Twelve bosons on Haldane's sphere at 2l = 10 with Coulomb repulsion

N = 12 bosons share the 11 orbitals of one Landau level on a sphere, a finite shell with l = 5. That is the value 2l = N − 2 of the Moore–Read ν = 1 state. With n_m the number of pairs of angular momentum 2l − m (m even), and Haldane's pseudopotentials V_m as coefficients,
H = 0.9674 n₀ + 0.3812 n₂ + 0.2936 n₄ + 0.2576 n₆ + 0.2406 n₈ + 0.2343 n₁₀.
These are the rounded values for 1/r (in units of e²/εℓ) in the n = 0 Landau level, with r the chord in magnetic lengths ℓ and radius √5. There is no neutralizing background. Bound the ground-state energy E.

Bounds are rounded outwards (lower ones down, upper ones up), and the certificate's constant down. Gaps come from the printed numbers, and the shares of the excess are rounded to sum to 100%.

The 6 numbers n_m ≥ 0 sum to 66. Spread evenly over the pair states they give 34.37, the mean energy of all 646,646 states. The occupations 20006000040 of the L_z orbitals give E ≤ 28.81. An unrestricted condensate (70 ms) gives E ≤ 30.01. The best vector in 16,660 occupation states (0.4 s) gives E ≤ 26.14. Gaps to the best upper bound are given as shares of the 8.23 gained below that mean.

Minimizing ⟨H⟩ over mean n_m, under conditions that every state obeys, bounds E from below. The rank-k density multipole has the square G_k = 12 + 2 Σ R_k(m) n_m ≥ 0, where the 6j symbol in R_k(m) = 11(−1)^m{5 5 10−m; 5 5 k} makes it a polynomial in x = (10 − m)(11 − m)/60 − 1: R₁ = x, R₂ = (60 x² + x − 20)/39.
With G₁ alone, the minimum 21.79 has n₂ = 27.6 and n₄ = 38.4, where R₁ ≈ 0.200, −0.300 and G₁ = 0. Dually, with rounded multipliers, every V_m ≥ 0.3461 + 0.1752 R₁, and Σ R_k n_m ≥ −6, so E ≥ 66·0.3461 − 6·0.1752 ≥ 21.79.
With G₁ and G₂ alone, the minimum 22.89 has n₀ ≈ 0.172, n₂ = 945/19 and n₁₀ = 177/11, where R₂ ≈ 0.577, −0.446, 1.000 and G₁ = G₂ = 0. Dually, again with rounded multipliers, every V_m ≥ 0.4150 + 0.4656 R₁ + 0.2848 R₂, so E ≥ 66·0.4150 − 6·0.7504 ≥ 22.88.
With G₁, …, G₃ alone, the minimum 25.33 has n₀ ≈ 5.72, n₂ ≈ 35.17, n₆ = 144/7 and n₈ ≈ 4.54, where R₃ ≈ 0.330, −0.338, 0.295, −0.451 and G₁ = G₂ = G₃ = 0.
Each row gives the bound, and the multipole that its minimum violates most, both from unrounded n_m.
conditions | E ≥ | gap | worst multipole | time
G_k, k ≤ 1 | 21.79 | 53% | G₂ = −42 | <1 ms
G_k, k ≤ 2 | 22.89 | 39% | G₃ = −54 | <1 ms
G_k, k ≤ 3 | 25.33 | 9.8% | all ≥ 0 | <1 ms
Onsager's choice, subtracting the potential's own multipole expansion, gives 24.21 (gap 23%).

A rounded certificate for the full linear program subtracts
0.198 G₁ + 0.132 G₂ + 0.048 G₃
from H, leaving the constant −4.5360 and pair energies ≥ 0.4522. So E ≥ 66·0.4522 − 4.5360 ≥ 25.30. The best trial state's excess of 0.84 over that sits, by unrounded values, in G₃ (41%), n₄ (32%) and G₂ (24%), with the other 3% in smaller terms. The unrounded certificate, which isn't printed, proves the stronger 25.33.

In all, 25.33 ≤ E ≤ 26.14, with the lower bound from the unrounded certificate.

The mean n_m at each optimum, and the structure factor from all the unrounded n_m (uncertified):
m | x | spread evenly | linear program | best trial
0 | 0.83 | 21.00 | 5.72 | 7.61
2 | 0.20 | 17.00 | 35.17 | 28.00
4 | −0.30 | 13.00 | 0 | 10.81
6 | −0.67 | 9.00 | 20.57 | 12.90
8 | −0.90 | 5.00 | 4.54 | 5.85
10 | −1.00 | 1.00 | 0 | 0.84
G_k/12 for k = 1, …, 10, linear program: 0, 0, 0, 0.60, 4.52, 3.29, 0.94, 1.47, 2.72, 1.97.
Best trial: 0.00, 0.12, 0.58, 1.50, 2.92, 2.57, 1.91, 1.89, 2.23, 2.07.

Adding ⟨H⟩ ≤ 26.14 and extremizing each quantity proves that every ground state has 5.72 ≤ ⟨n₀⟩ ≤ 7.86, 23.38 ≤ ⟨n₂⟩ ≤ 35.61, ⟨G₅⟩ ≤ 54.25 and G₁ ≤ 4.08. As L(L + 1) = 30 G₁, its angular momentum is L ≤ 10, out of a possible 60.